Klein–Gordon levels of a spinless particle in a hollow Gaussian well, from both sides

In the continuum in two dimensions (ħ = c = 1, unit mass), (E − V)²ψ = (1 − ∇²)ψ with V = −0.3r²e^(−0.15r²). Bound the lowest positive E for m = 0, |m| = 1 and |m| = 2. Errors are relative to the binding energy 1 − E.

Bounds are rounded outwards (lower ones down, upper ones up). Errors come from the printed numbers.

In each sector, and for any φ(r), completing a square gives 1 − ∇² ≥ M = 1 + φ′ + (2|m| + 1)φ/r − φ². A solution needs (E − V)² ≥ M somewhere, and V ≤ 0, so E ≥ inf L with L = V + √M. From above, a trial energy E < 1 is at or above the level once ⟨(E − V)²⟩ ≥ 1 + ⟨p²⟩ in some state, so any reduced radial function u gives E ≤ ⟨V⟩ + √(1 + ⟨p²⟩ − ⟨V²⟩ + ⟨V⟩²). From a simple start, and with coefficients from convex optimization, each step adds the term that does best and can be rounded and proved in interval arithmetic, with near ties going to the shorter formula. A few of the others, picked by rank, are compared with it, using unrounded and uncertified optima. The tables give L at a few radii, the lower bound's error, and the time to round and prove it. Errors are measured from the middle of a validated node count's interval.

Take m = 0.
1. With φ = 0.2, M = 0.2/r + 0.96 and L ≥ 0.282, tightest at r ≈ 2.6.
2. Adding r e^(−r) removes 55% of the error. That gain would be 71% as large with r/(1 + r²) and 15% with 1/(2 + r). With φ = 0.8 − 2.58r e^(−r), M = 0.8/r + 0.36 − 5.16e^(−r) + 6.708r e^(−r) − 6.6564r²e^(−2r) and L ≥ 0.404, tightest at r ≈ 0.44 and 2.9.
3. Adding r e^(−2r) removes 39% of the error. That gain would be 59% as large with r/(1 + r²) and 2.6% with e^(−0.5r). With φ = 0.89 − 3.7r e^(−r) + 3.4r e^(−2r), M = 0.89/r + 0.2079 − 7.4e^(−r) + 10.286r e^(−r) + 6.8e^(−2r) − 12.852r e^(−2r) − 13.69r²e^(−2r) + 25.16r²e^(−3r) − 11.56r²e^(−4r) and L ≥ 0.442, tightest at r ≈ 0.79 and 2.8.
4. Adding r/(1 + r²) removes 46% of the error. That gain would be 77% as large with r e^(−0.2r) and 9.2% with 1/(1 + r). With φ = 0.1 − 8r e^(−r) + 2r e^(−2r) + 4.84r/(1 + r²), φ′ + φ/r = 0.1/r + 8(r − 2)e^(−r) + (4 − 4r)e^(−2r) + 9.68/(1 + r²)² and L ≥ 0.47, tightest at r ≈ 1.2 and 3.0.
A node count gives 0.5023 < E < 0.5024.
step | L(0.7) | L(1.8) | L(2.6) | L(3.6) | L(5) | error | time
1 | 0.980 | 0.437 | 0.283 | 0.451 | 0.824 | 44% | 20 ms
2 | 0.547 | 0.568 | 0.418 | 0.462 | 0.662 | 20% | 70 ms
3 | 0.455 | 0.507 | 0.446 | 0.497 | 0.639 | 12% | 0.1 s
4 | 0.658 | 0.509 | 0.480 | 0.492 | 0.608 | 6.5% | 0.2 s
u = √r e^(−0.33r) has ⟨p²⟩ = 0.1089, ⟨V⟩ ≈ −0.4077 and ⟨V²⟩ ≈ 0.2307, so the root is about 1.0220 and E ≤ 0.615 (23%). u = r² e^(−0.862r) has ⟨p²⟩ = 0.185761, ⟨V⟩ ≈ −0.5322 and ⟨V²⟩ ≈ 0.3238, so the root is about 1.0701 and E ≤ 0.538 (7.2%).

Take |m| = 1.
1. With φ = 0.5, M = 1.5/r + 0.75 and L ≥ 0.408, tightest at r ≈ 2.8.
2. Adding r e^(−r) removes 58% of the error. That gain would be 62% as large with r/(100 + r²). With φ = 0.85 − 2.5r e^(−r), M = 2.55/r + 0.2775 − 10e^(−r) + 6.75r e^(−r) − 6.25r²e^(−2r) and L ≥ 0.518, tightest at r ≈ 2.8.
3. Adding r/(0.25 + r²) removes 64% of the error. That gain would be 93% as large with r/(0.5 + r). With φ = 0.7 − 6.4r e^(−r) + 2.63r/(0.25 + r²), M = 2.1/r + 0.51 + 10.52/(0.25 + r²) − 3.682r/(0.25 + r²) − 25.6e^(−r) + 15.36r e^(−r) − 12.1769r²/(0.25 + r²)² + 33.664r²e^(−r)/(0.25 + r²) − 40.96r²e^(−2r) and L ≥ 0.568, tightest at r ≈ 1.3 and 3.0.
A node count gives 0.5965 < E < 0.5966.
step | L(1) | L(2.1) | L(2.9) | L(3.9) | L(5) | error | time
1 | 1.242 | 0.527 | 0.411 | 0.599 | 0.848 | 47% | 20 ms
2 | 0.628 | 0.578 | 0.520 | 0.640 | 0.793 | 19% | 70 ms
3 | 0.682 | 0.599 | 0.569 | 0.599 | 0.638 | 7.1% | 0.1 s
u = r^(3/2) e^(−0.58r) has ⟨p²⟩ = 0.3364, ⟨V⟩ ≈ −0.4612 and ⟨V²⟩ ≈ 0.2713, so the root is about 1.1304 and E ≤ 0.670 (18%). u = r^(3/2) e^(−0.094r²) has ⟨p²⟩ = 0.376, ⟨V⟩ = −2650800/4826809 ≈ −0.5492 and ⟨V²⟩ ≈ 0.3365, so the root is about 1.1581 and E ≤ 0.609 (3.1%).

Take |m| = 2.
1. With φ = 0.8, M = 4/r + 0.36 and L ≥ 0.6, tightest at r ≈ 3.0 and ∞.
2. Adding r/(25 + r²) removes 30% of the error. That gain would be 86% as large with r e^(−0.2r). The constant drops out. With φ = 10r/(25 + r²), M = 1 + 60/(25 + r²) − 120r²/(25 + r²)² and L ≥ 0.647, tightest at r ≈ 3.2.
3. Adding r/(4 + r²) removes 53% of the error. That gain would be 70% as large with r e^(−0.5r). With φ = 15.3r/(25 + r²) − 2.75r/(4 + r²), M = 1 − 16.5/(4 + r²) + 91.8/(25 + r²) − 2.0625r²/(4 + r²)² + 84.15r²/((25 + r²)(4 + r²)) − 264.69r²/(25 + r²)² and L ≥ 0.704, tightest at r ≈ 3.0 and 8.9.
A node count gives 0.75437 < E < 0.75438.
step | L(2) | L(2.4) | L(3.2) | L(4.2) | L(6) | error | time
1 | 0.878 | 0.695 | 0.608 | 0.770 | 0.964 | 63% | 20 ms
2 | 0.922 | 0.762 | 0.648 | 0.739 | 0.858 | 44% | 50 ms
3 | 0.813 | 0.746 | 0.709 | 0.788 | 0.804 | 21% | 0.1 s
u = r^(5/2) e^(−0.78r) has ⟨p²⟩ = 0.6084, ⟨V⟩ ≈ −0.44375 and ⟨V²⟩ ≈ 0.25829, so the root is about 1.24379 and E ≤ 0.801 (19%). u = r^(5/2) e^(−0.118r²) has ⟨p²⟩ = 0.708, ⟨V⟩ ≈ −0.53288 and ⟨V²⟩ ≈ 0.32087, so the root is about 1.29271 and E ≤ 0.7599 (2.2%).

Without the node counts, the best bounds above put the steps from one of these levels to the next between 0.03 and 0.14, and between 0.095 and 0.192.